Three bosons in a tilted lattice of five wells, in one dimension

Three bosons (ħ = m = 1) move in the continuum between hard walls at x = ±10, in the potential v(x) = −0.5 cos(πx/2) + 0.05x. They have the softened dipolar repulsion w(r) = 0.5/(r² + 1)^(3/2). E is the lowest level, and E′ the second level.

Bounds, including those on one-particle levels and Onsager's cost, are rounded outwards (lower ones down, upper ones up). Gaps come from the printed numbers.

The lowest one-particle levels are:
orbital | free wavenumber | energy to first order in v | certified at least
1 | (1/20)π | 0.012 + 0 | −0.405
2 | (1/10)π | 0.049 + 0 | −0.236
3 | (3/20)π | 0.111 + 0 | −0.040
4 | (1/5)π | 0.197 + 0 | 0.160
5 | (1/4)π | 0.308 − 0.250 | 0.387
6 | (3/10)π | 0.444 + 0 | 0.399
Dropping w gives E ≥ −3 × 0.405 = −1.215.

Onsager: w is positive definite, so the three particles with countercharges 0.7, 0.6 and 0.7 at −8.25, −7 and −3.75 have energy ≥ 0, self-terms included. In place of their repulsion, v gains 0.7w(|x + 8.25|) + 0.6w(|x + 7|) + 0.7w(|x + 3.75|), at a cost of ½(3 + 0.7² + 0.6² + 0.7²)w(0) + 0.42w(1.25) + 0.42w(3.25) + 0.49w(4.5) ≤ 1.145. The new levels give E ≥ −3 × 0.073 − 1.145 = −1.364, worse than dropping w.

A preliminary trial state gives E ≤ −0.78. Bazley's inequality w ≥ P[P(w + c)⁻¹P]⁻¹P − c holds for any projection P and shift c > 0. If P keeps the orbital products with energy under the cutoff −0.78 + 3c, all others stay at or above −0.78, and a finite matrix gives the bound. Projected singly, the pairs in the orbitals (1,1,1), even or odd under exchange, would trade means for harmonic means:
pair | number | ⟨w⟩ | 1/⟨1/(w + 0.02)⟩ − 0.02
(1,1) even | 3 | 0.252 | 0.112
First order is about −1.215 + 3 × 0.252 ≈ −0.459. The cutoff −0.72 keeps four states and gives −0.897. The best trial state's main configurations in the first eight orbitals have these uncertified weights.
orbitals | energy | in that matrix's lowest state | in the best trial state
(1,1,2) | −2 × 0.405 − 0.236 = −1.046 | 0.6826 | 0.7473
(1,1,1) | −3 × 0.405 = −1.215 | 0.3171 | 0.2174
(1,2,3) | −0.405 − 0.236 − 0.040 = −0.681 | left out | 0.0123
(1,1,3) | −2 × 0.405 − 0.040 = −0.850 | 0.0001 | 0.0070
(1,2,2) | −0.405 − 2 × 0.236 = −0.877 | 0.0002 | 0.0043
(2,2,2) | −3 × 0.236 = −0.708 | left out | 0.0038
(1,1,6) | −2 × 0.405 + 0.399 = −0.411 | left out | 0.0009
all others | – | under 0.0005 | 0.0070

Rayleigh–Ritz gives upper bounds, and gaps are relative to w's effect, 0.428.
c | cutoff | states | lower | upper | gap | time
0.02 | −0.72 | 4 | −0.90 | −0.77 | 30% | 30 ms
0.15 | −0.33 | 12 | −0.841 | −0.776 | 15% | 30 ms
0.3 | 0.12 | 30 | −0.819 | −0.777 | 9.8% | 30 ms
0.7 | 1.32 | 129 | −0.796 | −0.784 | 2.8% | 40 ms
1.5 | 3.72 | 496 | −0.7888 | −0.7867 | 0.49% | 0.11 s
3 | 8.22 | 1564 | −0.78744 | −0.78719 | 0.058% | 2.3 s
At the fixed cutoff 3.72, c = 0.075 gives −0.8002, c = 0.75 gives −0.7903, c = 1.5 gives −0.7888 and c = 1.65 gives only the omitted states' 3.72 − 3 × 1.65 = −1.23. Altogether −0.78744 ≤ E ≤ −0.78719.

The same method encloses the other states.
state | bound without w | main orbitals and weight | lower | upper | minus E
second level | −1.046 | (1,2,3), 41% | −0.687533 | −0.687465 | [0.099657, 0.099975]
third level | −0.877 | (1,2,2), 53% | −0.57796 | −0.57701 | [0.20923, 0.21043]

Other repulsions give:
w | E | E′ − E
0.05/(r² + 1)^(3/2) | [−1.14132, −1.14123] | [0.13578, 0.13593]
0.125/(r² + 1)^(3/2) | [−1.04766, −1.04729] | [0.11273, 0.11347]
0.25/(r² + 1)^(3/2) | [−0.94046, −0.93968] | [0.15218, 0.15426]
0.75/(r² + 1)^(3/2) | [−0.6799, −0.6786] | [0.0506, 0.0545]